One electron on the bare nuclei of acrolein

The 8 nuclei of C₃H₄O are fixed by this idealized Z-matrix, in bohr and degrees:
C1
C2 C1 2.55
C3 C2 2.8 C1 121
O4 C3 2.3 C2 121 C1 180
H5 C1 2.05 C2 123 C3 0
H6 C1 2.05 C2 120 C3 180
H7 C2 2.05 C1 123 H5 180
H8 C3 2.1 C2 116 C1 0
One nonrelativistic electron in ℝ³ has H = −½Δ − Σ Zᵢ/rᵢ in atomic units. We enclose the deepest levels of this ion, C₃H₄O²⁹⁺.

Bounds are rounded outwards (lower ones down, upper ones up). Percentages come from the printed numbers.

Near a nucleus Z, the other 7 attract by Φ + U₁ + U₂ + …, where the multipole Uₗ has the angular mean square (Mₗrˡ)²/(2l+1), so M₁ is the field. Its 1s level should be near e = −Z²/2 − Φ. Distances are shown rounded, but all sums use them unrounded.
C1: Φ = 6/2.55 + 6/4.66 + 8/6.73 + 2×1/2.05 + 1/4.05 + 1/5.04 ≈ 6.250, so e ≈ −24.250. The fields, 0.92 from C2, 0.28 from C3, 0.24 from H5, 0.24 from H6 and 3 more, combine to M₁ = 1.17; M₂ = 0.446 and M₃ = 0.212.
C2: Φ = 6/2.55 + 6/2.8 + 8/4.45 + 1/4.05 + 1/3.99 + 1/2.05 + 1/4.17 ≈ 7.520, so e ≈ −25.520. The fields, 0.92 from C1, 0.77 from C3, 0.40 from O4, 0.24 from H7 and 3 more, combine to M₁ = 0.749; M₂ = 0.522 and M₃ = 0.242.
C3: Φ = 6/4.66 + 6/2.8 + 8/2.3 + 1/5.15 + 1/6.53 + 1/4.13 + 1/2.1 ≈ 7.975, so e ≈ −25.975. The fields, 1.5 from O4, 0.77 from C2, 0.28 from C1, 0.23 from H8 and 3 more, combine to M₁ = 0.979; M₂ = 0.734 and M₃ = 0.365.
O4: Φ = 6/6.73 + 6/4.45 + 6/2.3 + 1/7.44 + 1/8.42 + 1/4.88 + 1/3.87 ≈ 5.566, so e ≈ −37.566. The fields, 1.1 from C3, 0.30 from C2, 0.13 from C1, 0.067 from H8 and 3 more, combine to M₁ = 1.64; M₂ = 0.566 and M₃ = 0.222.

Cutting space into disjoint balls and their exterior, with Neumann conditions, lowers every level. For a nucleus alone in a ball of radius d, the slopes of hydrogen's regular s and p solutions at Zd give floors, in units of Z²: O (d = 1.1) has its first two levels above −0.501×64 and −0.151×64; C (d = 0.9) has its first two levels above −0.504×36 and −0.183×36; H (d = 0.6) has no level under −2.557. In C3's ball the others attract by at most Σ Z/(distance − 0.9) ≈ 6/3.76 + 6/1.9 + 8/1.4 + 1/4.25 + 1/5.63 + 1/3.23 + 1/1.2, which rounds up to 12.1. The exterior's potential is harmonic, so it is lowest on some ball's surface. For each ball, here are that attraction, the floors under its first two levels, and the floor under the potential on its surface.
ball | others | first | second | surface
C1 | 9.0 | −27.2 | −15.6 | −15.7
C2 | 10.9 | −29.1 | −17.5 | −17.6
C3 | 12.1 | −30.3 | −18.7 | −18.8
O4 | 8.8 | −40.9 | −18.5 | −16.1
H7 (the worst H) | 10.1 | −12.7 | – | −11.8
So at most 4 levels lie under ρ = −18.8, set by C3's surface, and the ground energy is at least −40.9, against −450 for the united atom.

With that count, Temple's lower bound lies about σ²/(−18.8 − e) under the energy of a trial function with variance σ². A plain 1s has σ² ≈ M₁²/Z² + 9M₂²/2Z⁴ + 45M₃²/Z⁶. The factor 1 + Σ Uₗ(1/(lZ²) + r/((l+1)Z)), over l ≤ L, cancels those multipoles and gains about 9M₁²/4Z⁴ + 15M₂²/2Z⁶ + 525M₃²/8Z⁸.
C1: σ² ≈ 1.17²/36 + 0.446²/288 + 0.212²/1037 ≈ 0.039, and with every remainder bounded it is at most 0.040, costing 0.040/5.45 = 0.0073. Polarizing gains 0.0024 + 3.2×10⁻⁵ + 1.8×10⁻⁶, and leaves σ² ≤ 0.0011, 0.00014, 7.2×10⁻⁵ for L = 1, 2, 3.
C2: σ² ≈ 0.749²/36 + 0.522²/288 + 0.242²/1037 ≈ 0.017, and with every remainder bounded it is at most 0.017, costing 0.017/6.72 = 0.0025. Polarizing gains 0.00097 + 4.4×10⁻⁵ + 2.3×10⁻⁶, and leaves σ² ≤ 0.0011, 9.1×10⁻⁵, 1.7×10⁻⁵ for L = 1, 2, 3.
C3: σ² ≈ 0.979²/36 + 0.734²/288 + 0.365²/1037 ≈ 0.029, and with every remainder bounded it is at most 0.030, costing 0.030/7.18 = 0.0042. Polarizing gains 0.0017 + 8.7×10⁻⁵ + 5.2×10⁻⁶, and leaves σ² ≤ 0.0023, 0.00026, 6.8×10⁻⁵ for L = 1, 2, 3.
O4: σ² ≈ 1.64²/64 + 0.566²/910 + 0.222²/5825 ≈ 0.042, and with every remainder bounded it is at most 0.043, costing 0.043/18.8 = 0.0023. Polarizing gains 0.0015 + 9.2×10⁻⁶ + 1.9×10⁻⁷, and leaves σ² ≤ 0.00049, 3.1×10⁻⁵, 1.9×10⁻⁵ for L = 1, 2, 3.

Lehmann's method treats the 4 functions together: if (H−λ)(H−ρ) is negative on the span of m of them, m levels lie between λ and ρ. Terms between sites are bounded by Cauchy–Schwarz. This and Ritz's upper bounds take 0.4 s of interval arithmetic. The table has each level's enclosure without polarization, its widths before rounding as L grows, and the best enclosure.
level | near | L=0 | widths at L=1, 2, 3 | best | width/Φ
1 | O4 | [−37.5680, −37.5656] | 3×10⁻⁵, 2×10⁻⁶, 9×10⁻⁷ | [−37.5671430, −37.5671420] | 2×10⁻⁵%
2 | C3 | [−25.9788, −25.9746] | 0.0003, 4×10⁻⁵, 1×10⁻⁵ | [−25.97642, −25.97640] | 0.0003%
3 | C2 | [−25.5228, −25.5202] | 0.0002, 1×10⁻⁵, 4×10⁻⁶ | [−25.521307, −25.521302] | 7×10⁻⁵%
4 | C1 | [−24.2571, −24.2498] | 0.0002, 2×10⁻⁵, 1×10⁻⁵ | [−24.25229, −24.25227] | 0.0003%

The C levels spread over at least 1.72, from C3 up to C1. To more digits C1's e is in [−24.2498382, −24.2498381], so level 4 lies between 0.00243 and 0.00246 below it. The balls' −40.9 was 8.9% too low.